The low levels of Li₃H₃¹¹⁺ as a 3-pointed star

Nuclei 1–3 (charge 1) are at height z = 0, 0.6 from the z axis, at azimuths 0°, 120° and 240°; nuclei 4–6 (charge 3) are at height z = 0, 1.1 from the z axis, at azimuths 60°, 180° and 300°. They are held fixed. An electron in ℝ³, at distances r₁, …, r₆ from them, has H = −½Δ − 1/r₁ − 1/r₂ − 1/r₃ − 3/r₄ − 3/r₅ − 3/r₆ in atomic units. Which levels lie below −6.125, and in what order?

Bounds are rounded outwards (lower ones down, upper ones up). Gaps come from the printed bounds.

The point group D₃h makes the sites within {1–3} and {4–6} equivalent. Its 6 symmetry sectors are named here by a function that belongs to each, about the centroid, (s) being the invariant one and φ the azimuth; (x,y) and (xz) are 2-fold. The second level of (s) is called 2(s). One s orbital on each of the 6 sites spans 2×(s) and 2×(x,y), and the 18 p orbitals span 2×(s), 4×(x,y), 2×(z), 2×(xz) and 2×(sin 3φ).

The table gives the distances Rᵢⱼ and, from their unrounded values, the potential of the other charges Zⱼ and ⟨H⟩ (rounded up) in each nucleus's own 1s orbital.
site | to 1 | to 2 | to 3 | to 4 | to 5 | to 6 | Σ Zⱼ/Rᵢⱼ | 1s energy
1 | 0 | 1.04 | 1.04 | 0.954 | 1.7 | 0.954 | 9.98 | −8.00
4 | 0.954 | 0.954 | 1.7 | 0 | 1.91 | 1.91 | 5.83 | −10.3

By Birman–Schwinger, the levels below −(3.5)²/2 are as many as the eigenvalues above 3.5 of Σ ZᵢPᵢₙ/n, where Zᵢ is site i's charge and Pᵢₙ projects on its shell n of Sturmians (hydrogen orbitals with exponent 3.5) in the inner product of −½Δ + 6.125. Past shell N, replacing 1/n by 0 can only lower that count, and by 1/(N+1) only raise it. The larger count is finite once 12/(N+1) < 3.5, from N = 3 on. Interval arithmetic gives these numbers of levels in each sector, and of states in all:
N | (s) | (x,y) | (z) | others | states | time
2 | ≥1 | ≥0 | ≥0 | ≥0 | ≥1 | 10 ms
3 | 1–4 | 1–5 | 0–2 | 0–2 | 3–19 | 40 ms
4 | 1–3 | 1–2 | 1 | 0 | 4–8 | 60 ms
6 | 2 | 2 | 1 | 0 | 7 | 80 ms
So exactly 7 states, not counting spin, lie below −6.125.

Moving the exponent from 3.5 until a count changes encloses each level E.
level | N=4 (0.1 s) | N=8 (0.3 s) | N=13 (2.8 s) | functions | last gap/(−E)
1(s) | [−12.4, −10.0] | [−11.34, −11.09] | [−11.257, −11.189] | 504 | 0.6%
2(s) | [−9.40, −5.26] | [−8.20, −7.68] | [−8.05, −7.91] | 504 | 2%
1(x,y) | [−12.2, −7.9] | [−10.57, −10.07] | [−10.42, −10.28] | 910 | 1%
2(x,y) | [−7.80, −4.87] | [−7.17, −6.98] | [−7.112, −7.070] | 910 | 0.6%
1(z) | [−7.22, −6.26] | [−7.063, −7.041] | [−7.0581, −7.0557] | 406 | 0.03%
Of 8 pairs of levels in different sectors, these columns order 3, 7 and 8. N = 13 proves 1(s) < 1(x,y) < 2(s) < 2(x,y) < 1(z).

The first excitation, to 1(x,y), costs between 0.769 and 0.977.

With all lengths times 2, N = 13 gives 1(s) in [−7.68, −7.15], 1(x,y) in [−7.68, −7.13], 2(s) in [−5.634, −5.565], 2(x,y) in [−4.980, −4.925] and 1(z) in [−4.3736, −4.3663]. These enclosures don't show that any pair changes order.